Weighted clusters for the spin-1/2 Heisenberg model on a 3/8-depleted simple cubic lattice, J = (1, 1, 1, 1)

Spins 1/2 sit on an infinite simple cubic lattice with 3/8 of its sites removed. Its 3D cell has five sites (A, B, C1, C2, D), and B(1,0,0) is B shifted by (1,0,0) cells. Each cell's eight bonds form four symmetry classes:
class 1, J₁ = 1: A–B, A–B(1,0,0) (making chains)
class 2, J₂ = 1: A–C1, A–C2 (making three-site paths)
class 3, J₃ = 1: C1–D, C2–D (making three-site paths)
class 4, J₄ = 1: B–C1(0,1,0), B–C2(0,0,1) (making three-site paths)
H = Σ J Sᵢ·Sⱼ counts each bond once, with ħ = 1. Bound the ground-state energy per site, e.

Bounds are rounded outwards (lower ones down, upper ones up). Unless stated otherwise, gaps and percentages come from the printed numbers.

Let c₁, c₂, c₃, c₄ be the means of ⟨S·S⟩ over each class. Then e = 0.4 c₁ + 0.4 c₂ + 0.4 c₃ + 0.4 c₄. Adding angular momenta shows 2c₃ ≥ −1 on a two-arm star (D, C1, C2), c₂ + c₃ + c₄ ≥ −5/4 on a three-arm star (C1, A, D, B(0,−1,0)), 2c₁ + 2c₂ ≥ −3/2 on a four-arm star (A, B, C1, C2, B(1,0,0)) and 2c₁ + 2c₄ ≥ −3/2 on a four-arm star (B, A, A(−1,0,0), C1(0,1,0), C2(0,0,1)). Multiplying by 0.1, 0.2, 0.1 and 0.1 and summing gives e ≥ −0.6500.

Any state bounds e from above. These repeat a unit along the given cell vectors, perhaps with commuting or disjoint gates on top, so that interval arithmetic can evaluate them on the infinite lattice.
optimized unit | repeated by | e ≤
ten unentangled spins | (1,1,1) (1,0,0) (0,1,−1) | −0.4 + 10⁻⁶
ten spins with 16 commuting gates exp(−iθSᶻSᶻ), one a bond, in local axes | (1,1,1) (1,0,0) (0,1,−1) | −0.5413
one 16-site and one 4-site cluster | (1,1,1) (1,1,−1) (1,−1,1) | −0.5311
one 16-site and one 4-site cluster joined by three 4-site gates | (2,1,1) (0,1,1) (0,1,−1) | −0.5598

For Anderson's cluster bound, spread one cell's total couplings, 2 for c₁, 2 for c₂, 2 for c₃ and 2 for c₄, over the matching terms in a cluster, to make an operator W. Averaged over its symmetry copies, ⟨W⟩ = 5e in the ground state, so e ≥ λ/5 for its lowest eigenvalue λ. The weights can be tuned, and other terms added with weights that cancel over equivalent places, since neither changes that average. These are five of 37 clusters tried with tuned weights, each the best trade-off of bound and simplicity in its size range, except IV, picked as a weaker contrast:
I, C1 with its three neighbours and four further sites: C1, A, B(0,−1,0), D, C2, C2(0,−1,1), B, B(1,0,0)
II, C1 with its three neighbours and six further sites: C1, A, B(0,−1,0), D, C2, C2(0,−1,1), A(0,−1,0), A(−1,−1,0), B, B(1,0,0)
III, C1 with its three neighbours and nine further sites: C1, A, B(0,−1,0), D, C2, C2(0,−1,1), B(0,0,−1), A(0,−1,0), A(−1,−1,0), B, B(1,0,0), C2(0,0,1), C2(1,0,1)
IV, D with its two neighbours and ten further sites: D, C1, C2, B(0,−1,0), B(0,0,−1), C1(0,1,−1), C2(0,−1,1), A(0,1,−1), A(0,−1,1), A(0,−1,0), A(0,0,−1), A(−1,−1,0), A(−1,0,−1)
V, A with its four neighbours and eleven further sites: A, C1, C2, D, B, B(1,0,0), A(1,0,0), A(−1,0,0), B(0,−1,0), B(0,0,−1), C1(0,1,−1), C2(0,−1,1), C1(0,1,0), C2(0,0,1), C1(1,1,0), C2(1,0,1)

The table has certified lower bounds on e, with the number of free weights in brackets. The gap is from a row's best bound to the best trial state's energy, relative to that energy's magnitude, 0.5598.
cluster | sites | bonds by class | equal weights | tuned weights | added pair terms | added four-site terms | gap | seconds
I | 8 | 2+2+2+2 | −0.6626 | −0.6388 (3) | −0.6340 (4) | −0.6338 (14) | 13% | 0.2
II | 10 | 4+2+2+2 | −0.6297 | −0.6093 (4) | −0.6002 (6) | −0.5993 (19) | 7.1% | 0.3
III | 13 | 4+2+2+5 | −0.6640 | −0.6068 (6) | −0.5991 (13) | not run | 7.0% | 2
IV | 13 | 4+2+2+4 | −0.7449 | −0.7407 (1) | −0.7368 (2) | not run | 32% | 0.7
V | 16 | 4+2+2+8 | −0.6699 | −0.6002 (3) | −0.5928 (5) | not run | 5.9% | 23
On V, tuned weights close 63% of the gap from −0.6699 and added pair terms 6.7%. The 10 sites of II beat the 13 of IV by 0.1375.

Number the sites of V from 1 to 16. Each row's terms share its weight evenly.
for | terms | equal weight | mean in a ground state of that W | tuned weight
c₁ | 1–5, 1–6 | 1 | −0.139 | 1.6
c₁ | 5–8, 6–7 | 1 | −0.591 | 0.4
c₂ | 1–2, 1–3 | 2 | −0.471 | 2
c₃ | 2–4, 3–4 | 2 | −0.494 | 2
c₄ | 2–9, 3–10 | 0.5 | −0.081 | 1.06
c₄ | 5–13, 5–14, 6–15, 6–16 | 1 | −0.277 | 0.88
c₄ | 9–12, 10–11 | 0.5 | −0.739 | 0.06
Equal weights let c₄ be −0.739 on 9–12 but −0.081 on the equivalent 2–9. Tuning gives these two terms the weights 0.030 and 0.53, and both means become −0.356 in a mixture of the tuned W's lowest states. For total Sᶻ = 0, 1, 2, 3, 4, W's lowest levels are −3.0007, −3.0007, −3.0007, −2.9875, −2.9689, and no other sector goes below the least of them. With these rounded weights, interval Cholesky factorization proves W ≥ −3.0008, so e ≥ −0.6002.

That optimum still tells apart operators that the lattice makes equivalent. Added terms equalize the sets (a) and (b) in turn.
set | added terms | mean just before its turn | weight
(a) | S·S on 1–13, 1–14, 1–15, 1–16 | 0.173 | −0.35
(a) | S·S on 7–15, 7–16, 8–13, 8–14 | 0.250 | 0.35
(b) | S·S on 2–12, 3–11 | 0.176 | −0.23
(b) | S·S on 13–14, 15–16 | 0.250 | 0.23
The seven earlier weights are now 1.51, 0.49, 2, 2, 1, 1, 0. With this rounding, W ≥ −2.9646, so e ≥ −0.5930, a gain of 0.0072. With unrounded weights, the two steps bring 60% and 40% of the gain. The table's −0.5928 comes from a separate certificate, with the weights tuned to seven decimals.

The best lower bound is the table's entry for V with added pair terms, whose certificate isn't printed. So −0.5928 ≤ e ≤ −0.5598, which is 0.1598 to 0.1928 below the unentangled state's −0.4. Quantum Monte Carlo on 1080 sites at temperature 1/40 gives an uncertified −0.5685 ± 0.0001, 74% of the way from the lower bound to the upper.
uncertified mean | optimum of cluster V | best trial state | difference × coefficient in e
c₁ | −0.3187 | −0.3030 | 0.0063
c₂ | −0.3580 | −0.3556 | 0.0010
c₃ | −0.4570 | −0.4495 | 0.0030
c₄ | −0.3482 | −0.2915 | 0.0227
The last column adds up to 0.0330, which is cluster V's gap.

Retuning cluster III, without added terms, at other values of J₄ gives these bounds, beside its uncertified means:
J₄ | e ≥ | c₁ | c₂ | c₃ | c₄
0.25 | −0.5107 | −0.38 | −0.35 | −0.48 | −0.27
0.5 | −0.5400 | −0.37 | −0.35 | −0.47 | −0.31
0.75 | −0.5723 | −0.36 | −0.36 | −0.46 | −0.33
1.25 | −0.6434 | −0.33 | −0.37 | −0.44 | −0.37
1.5 | −0.6817 | −0.32 | −0.37 | −0.43 | −0.39
2 | −0.7631 | −0.29 | −0.37 | −0.41 | −0.42
Used as a trial state at another J₄, the original ground state has energy e + (0.4 c₄)(J₄ − 1), which can't be below that row's bound. Since e ≤ −0.5598, J₄ = 2 gives c₄ ≥ (−0.7631 + 0.5598)/0.4 ≥ −0.509 and J₄ = 0.25 gives c₄ ≤ (−0.5107 + 0.5598)/(−0.3) ≤ −0.163.